Magnetization curves of an Ising model on the rectangular lattice, with J₁, J₂, J₃ and J₆

The infinite rectangular lattice consists of the integer points (x, y), with metric R² = x² + 2y². Each site has a spin σ = ±1, and H = Σ J σᵢσⱼ, counting each pair once, with couplings labelled by symmetry class.

class | R² | example | pairs per site
1 | 1 | (0,0) to (1,0) | 1
2 | 2 | (0,0) to (0,1) | 1
3 | 3 | (0,0) to (1,1) | 2
6 | 8 | (0,0) to (0,2) | 1

Bound the least energy per site E₀ at each magnetization M from 0 to 1, for (J₁, J₂, J₃, J₆) = (20, −9, 8, 7), (−6, 2, 1, 1), (3, 1, 1, 1), (4, 3, 2, −3), (5, 2, 1, 2) and (12, 3, 1, 1).

With spatial averages M = ⟨σ⟩ and C = ⟨σᵢσⱼ⟩, the energy per site is E = J₁C₁ + J₂C₂ + 2J₃C₃ + J₆C₆. An inequality that holds in every state of a small cluster can be averaged over all the cluster's symmetry images. That makes it a linear constraint on these moments in any configuration, periodic or not. Below, a, b, c, … are the values on a cluster's sites, in order, and brackets give the classes of their pairs. Coexisting domains of two structures attain the chord between their points (M, E). Kanamori's method proves a chord to be E₀ by writing E minus the chord as a sum of nonnegative terms.

For (20, −9, 8, 7), E = 20C₁ − 9C₂ + 16C₃ + 7C₆. A search of periodic cells suggests these structures, with moments (M, C₁, C₂, C₃, C₆):
I: σ = −1 only where x ≡ 0 mod 2 (2-site cell); (0, −1, 1, −1, 1); E = −38
II: σ = −1 only where 3x + y ≡ 0, 1 mod 6 (6-site cell); (1/3, −1/3, 1/3, −1/3, −1/3); E = −52/3
III: σ = +1 everywhere; (1, 1, 1, 1, 1); E = 34

On the pair a (0,0), b (1,1) [in class 3], L₁ = ⟨(1−a)(1−b)⟩ = 1 − 2M + C₃ ≥ 0.
On (0,0), (1,0) [in class 1], L₂ = ⟨(1−a)(1−b)⟩ = 1 − 2M + C₁ ≥ 0.
On the straight row a (0,0), b (0,1), c (0,2) [ab, bc in class 2; ac in 6], ⟨(a−b+c)²⟩ = 3 − 4C₂ + 2C₆ ≥ 1, as the sum is odd, so L₃ = 1 − 2C₂ + C₆ ≥ 0.
On (0,0), (1,1), (0,2) [ab, bc in 3; ac in 6], (a+b+c)² ≥ 1 gives L₄ = 1 + 2C₃ + C₆ ≥ 0.
Chord I–II is exact, as E − (62M − 38) = 11L₁ + 20L₂ + (9/2)L₃ + (5/2)L₄ ≥ 0.
On (0,0), (0,2) [in class 6], L₅ = ⟨(1−a)(1−b)⟩ = 1 − 2M + C₆ ≥ 0.
Chord II–III is exact, as E − (77M − 43) = 16L₁ + 20L₂ + (9/2)L₃ + (5/2)L₅ ≥ 0.

So in a field, with energy E − hM, M = 0 for 0 < h < 62, M = 1/3 for 62 < h < 77 and M = 1 for h > 77. A linear program at fixed M also bounds E₀, starting from the range that the one-site moment leaves each term alone (Fréchet's inequalities). The table gives its bound at the M of I and II as larger clusters are admitted, and the worst gap there, relative to the 38 by which I beats a random arrangement with the same M, which has E = 0.

M | 0 | 1/3 | gap
each term alone (Fréchet) | −52 | −70/3 | 37%
plus L on ≤ 3 sites | −38 | −52/3 | 0

For (−6, 2, 1, 1), E = −6C₁ + 2C₂ + 2C₃ + C₆. The candidates are:
IV: σ = −1 only where y ≡ 0 mod 2 (2-site cell); (0, 1, −1, −1, 1); E = −9
V: σ = −1 only where y ≡ 0 mod 3 (3-site cell); (1/3, 1, −1/3, −1/3, −1/3); E = −23/3
III: M = 1, E = −1

On (0,0), (0,1) [in class 2], L₆ = ⟨(1−a)(1−b)⟩ = 1 − 2M + C₂ ≥ 0.
Chord IV–V is exact, as E − (4M − 9) = L₄ + 2L₆ + 6(1 − C₁) ≥ 0.
Chord V–III is exact, as E − (10M − 11) = 2L₁ + L₅ + 2L₆ + 6(1 − C₁) ≥ 0.
So M = 0 for 0 < h < 4, M = 1/3 for 4 < h < 10 and M = 1 for h > 10. At M = 0 the linear program's bound, with Fréchet's inequalities always kept, drops from −9 to −11 without L₄. No other single L matters there.

For (3, 1, 1, 1), E = 3C₁ + C₂ + 2C₃ + C₆. The candidates are:
VI: σ = −1 only where 2x + y ≡ 0, 1 mod 4 (4-site cell); (0, −1, 0, 0, −1); E = −4
II: M = 1/3, E = −5/3
VII: σ = −1 only where 2x + y ≡ 0 mod 4 (4-site cell); (1/2, 0, 0, 0, 0); E = 0
III: M = 1, E = 7

On the rectangle a (0,0), b (1,0), c (0,1), d (1,1) [ab, cd in 1; ac, bd in 2; ad, bc in 3], ⟨(a+b+c+d−1)²⟩ = 5 − 8M + 4C₁ + 4C₂ + 4C₃ ≥ 1, so L₇ = 1 − 2M + C₁ + C₂ + C₃ ≥ 0.
Chord VI–II is exact, as E − (7M − 4) = L₂ + (1/2)L₃ + (1/2)L₅ + 2L₇ ≥ 0.
Chord II–VII is exact, as E − (10M − 5) = L₁ + 2L₂ + L₅ + L₇ ≥ 0.
Chord VII–III is exact, as E − (14M − 7) = 2L₁ + 3L₂ + L₅ + L₆ ≥ 0.
So M = 0 for 0 < h < 7, M = 1/3 for 7 < h < 10, M = 1/2 for 10 < h < 14 and M = 1 for h > 14. At M = 0 the linear program's bound drops from −4 to −5 without L₇. No other single L matters there.

For (4, 3, 2, −3), E = 4C₁ + 3C₂ + 4C₃ − 3C₆. The candidates are:
I: M = 0, E = −8
VIII: σ = −1 only at (0,0), with periods (2,0), (0,2) (4-site cell); (1/2, 0, 0, 0, 1); E = −3
III: M = 1, E = 8

Chord I–VIII is exact, as E − (10M − 8) = L₁ + L₂ + 3L₇ + 3(1 − C₆) ≥ 0.
Chord VIII–III is exact, as E − (22M − 14) = 4L₁ + 4L₂ + 3L₆ + 3(1 − C₆) ≥ 0.
So M = 0 for 0 < h < 10, M = 1/2 for 10 < h < 22 and M = 1 for h > 22. At M = 0 the linear program's bound drops from −8 to −14 without L₇. No other single L matters there.

For (5, 2, 1, 2), E = 5C₁ + 2C₂ + 2C₃ + 2C₆. The candidates are:
VI: M = 0, E = −7
VII: M = 1/2, E = 0
III: M = 1, E = 11

Chord VI–VII is exact, as E − (14M − 7) = 3L₂ + 2L₅ + 2L₇ ≥ 0.
Chord VII–III is exact, as E − (22M − 11) = 2L₁ + 5L₂ + 2L₅ + 2L₆ ≥ 0.
So M = 0 for 0 < h < 14, M = 1/2 for 14 < h < 22 and M = 1 for h > 22. At M = 0 the linear program's bound drops from −7 to −9 without L₇. No other single L matters there.

For (12, 3, 1, 1), E = 12C₁ + 3C₂ + 2C₃ + C₆. The candidates are:
VI: M = 0, E = −13
IX: σ = −1 only where x − y ≡ 0 mod 3 (3-site cell); (1/3, −1/3, −1/3, 1/3, −1/3); E = −14/3
VII: M = 1/2, E = 0
III: M = 1, E = 18

On the sites of L₃, (a+b+c)² ≥ 1 gives L₈ = 1 + 2C₂ + C₆ ≥ 0.
Chord VI–IX is exact, as E − (25M − 13) = 10L₂ + (1/2)L₅ + 2L₇ + (1/2)L₈ ≥ 0.
Chord IX–VII is exact, as E − (28M − 14) = 10L₂ + L₅ + L₆ + 2L₇ ≥ 0.
Chord VII–III is exact, as E − (36M − 18) = 2L₁ + 12L₂ + L₅ + 3L₆ ≥ 0.
So M = 0 for 0 < h < 25, M = 1/3 for 25 < h < 28, M = 1/2 for 28 < h < 36 and M = 1 for h > 36. At M = 0 the linear program's bound drops from −13 to −16 without L₇ and −14 without L₈. No other single L matters there.

The searches whose results were kept took under 0.01 s, with candidate clusters and inequalities already listed.